Weighted clusters for the spin-1 bilinear-biquadratic model on the centred pyrochlore lattice, J = (−1, −1), b = 2

Spins 1 sit on the infinite centred pyrochlore lattice (an extra site inside every tetrahedron). Its 3D cell has six sites (A1 to A4, B1, B2), and A2(0,1,0) is A2 shifted by (0,1,0) cells. Each cell's 20 bonds form two symmetry classes:
class 1, J₁ = −1: A1–A2, A1–A2(0,1,0), A1–A3, A1–A3(1,0,0), A1–A4, A1–A4(0,0,−1), A2–A3, A2–A3(1,−1,0), A2–A4, A2–A4(0,−1,−1), A3–A4, A3–A4(−1,0,−1) (making a connected net)
class 2, J₂ = −1: A1–B1, A1–B2, A2–B1(0,−1,0), A2–B2, A3–B1(−1,0,0), A3–B2, A4–B1(0,0,1), A4–B2 (spokes, making a connected net)
H = Σ J [Sᵢ·Sⱼ + b (Sᵢ·Sⱼ)²] counts each bond once, with b = 2 and ħ = 1. Bound the ground-state energy per site, e.

Bounds are rounded outwards (lower ones down, upper ones up), and a tiny safety margin can shift even round values. Gaps and percentages come from the printed numbers.

Let c₁, c₂ be the means of ⟨S·S⟩ over each class and q₁, q₂ those of ⟨(S·S)²⟩ over each class. Then e = −2c₁ − (4/3)c₂ − 4q₁ − (8/3)q₂. One bond has S·S = −2, −1, 1 at total spin 0, 1, 2, with levels −6, −1, −3. Term by term, e ≥ −(10/3) × 6 = −20.0000.

Any state bounds e from above. These repeat a unit along the given cell vectors, perhaps with commuting or disjoint gates on top, so that interval arithmetic can evaluate them on the infinite lattice.
optimized unit | repeated by | e ≤
six unentangled spins | (1,0,0) (0,1,0) (0,0,1) | −13.3333
one 10-site and one 8-site cluster | (1,1,3) (1,0,0) (0,1,0) | −13.5571
one 10-site and one 8-site cluster joined by five 3-site gates | (1,1,3) (1,0,0) (0,1,0) | −13.6466

For Anderson's cluster bound, spread one cell's total couplings, −12 for c₁, −8 for c₂, −24 for q₁ and −16 for q₂, over the matching terms in a cluster, to make an operator W. Averaged over its symmetry copies, ⟨W⟩ = 6e in the ground state, so e ≥ λ/6 for its lowest eigenvalue λ. The weights can be tuned, and other terms added with weights that cancel over equivalent places, since neither changes that average. These are six of 37 clusters tried with tuned weights, each the best trade-off of bound and simplicity in its size range, except V, picked as a weaker contrast:
I, B1 with three of its four neighbours: B1, A2(0,1,0), A3(1,0,0), A4(0,0,−1)
II, B1 with its four neighbours: B1, A1, A2(0,1,0), A3(1,0,0), A4(0,0,−1)
III, A1 with six of its eight neighbours: A1, B1, A2(0,1,0), A3(1,0,0), A4(0,0,−1), B2, A2
IV, B1 with its four neighbours and three further sites: B1, A1, A2(0,1,0), A3(1,0,0), A4(0,0,−1), A2, A3, A4
V, a class-1 tetrahedron with four of its 17 neighbours: A1, A2, A3, A4, B1, B1(−1,0,0), B1(0,−1,0), B1(0,0,1)
VI, A1 with its eight neighbours: A1, B1, B2, A2, A3, A4, A2(0,1,0), A3(1,0,0), A4(0,0,−1)

The table has certified lower bounds on e, with the number of free weights in brackets. The gap is from a row's best bound to the best trial state's energy, relative to 4.7577, that state's depth below the infinite-temperature energy −80/9.
cluster | sites | bonds by class | equal weights | tuned weights | added pair terms | added four-site terms | gap | seconds
I | 4 | 3+3 | −15.5556 | none free | none free | none free | 40% | <0.1
II | 5 | 6+4 | −14.6667 | none free | none free | none free | 21% | <0.1
III | 7 | 7+6 | −14.5604 | −14.3221 (16) | −14.3214 (20) | −14.3210 (46) | 14% | 2
IV | 8 | 12+4 | −14.6305 | −14.2906 (8) | none free | −14.2858 (18) | 13% | 1
V | 8 | 6+4 | −14.6970 | none free | none free | none free | 22% | <0.1
VI | 9 | 12+8 | −14.3949 | −14.1287 (4) | none free | not run | 10% | 1
On VI, tuned weights close 36% of the gap from −14.3949 and added pair terms none. The 7 sites of III beat the 8 of V by 0.376.

Number the sites of VI from 1 to 9. Each row's terms share its weight evenly.
for | terms | equal weight | mean in a ground state of that W | tuned weight
c₁ | 1–4, 1–5, 1–6, 1–7, 1–8, 1–9 | −6 | −0.227 | −25
c₁ | 4–5, 4–6, 5–6, 7–8, 7–9, 8–9 | −6 | −0.449 | 13
c₂ | 1–2, 1–3 | −2 | −0.227 | −7
c₂ | 2–7, 2–8, 2–9, 3–4, 3–5, 3–6 | −6 | −0.449 | −1
q₁ | 1–4, 1–5, 1–6, 1–7, 1–8, 1–9 | −12 | 2.175 | −36.7
q₁ | 4–5, 4–6, 5–6, 7–8, 7–9, 8–9 | −12 | 2.449 | 12.7
q₂ | 1–2, 1–3 | −4 | 2.175 | −12.7
q₂ | 2–7, 2–8, 2–9, 3–4, 3–5, 3–6 | −12 | 2.449 | −3.3
Equal weights let q₁ be 2.175 on 1–4 but 2.449 on the equivalent 4–5. Tuning gives these two terms the weights −6.1 and 2.1, and both means become 2.212 in a mixture of the tuned W's lowest states. For total Sᶻ = 0, 1, 2, 3, 4, W's lowest levels are −84.7723, −84.7723, −84.1741, −82.8078, −80.6032, and no other sector goes below the least of them. With these rounded weights, interval Cholesky factorization proves W ≥ −84.7724, so e ≥ −14.1288. The table's −14.1287 comes from a separate certificate, with the weights tuned to seven decimals.

The best lower bound is the table's entry for VI with tuned weights, whose certificate isn't printed. So −14.1287 ≤ e ≤ −13.6466, which is 0.3133 to 0.7954 below the unentangled state's −13.3333.
uncertified mean | optimum of cluster VI | best trial state | difference × coefficient in e
c₁ | −0.2201 | −0.1176 | −0.2050
c₂ | −0.3050 | −0.2213 | −0.1116
q₁ | 2.2116 | 2.0805 | 0.5244
q₂ | 2.2985 | 2.1956 | 0.2744
The last column adds up to 0.4822, which differs from cluster VI's gap of 0.4821 owing to rounding.

Retuning cluster IV, without added terms, at other values of b gives these bounds, beside its uncertified means:
b | e ≥ | c₁ | c₂ | q₁ | q₂
0.5 | −5.0001 | 1.00 | 1.00 | 1.00 | 1.00
1 | −6.6667 | 0.22 | 0.22 | 1.78 | 1.78
1.5 | −10.4767 | −0.28 | −0.30 | 2.28 | 2.30
2.5 | −18.1074 | −0.27 | −0.33 | 2.27 | 2.32
3 | −21.9253 | −0.27 | −0.34 | 2.26 | 2.33
4 | −29.5638 | −0.27 | −0.35 | 2.26 | 2.34
Used as a trial state at another b, the original ground state has energy e + (−2q₁ − (4/3)q₂)(b − 2), which can't be below that row's bound. Since e ≤ −13.6466, b = 4 gives 2q₁ + (4/3)q₂ ≤ (−29.5638 + 13.6466)/(−2) ≤ 7.959 and b = 1 gives 2q₁ + (4/3)q₂ ≥ (−6.6667 + 13.6466)/1 ≥ 6.979.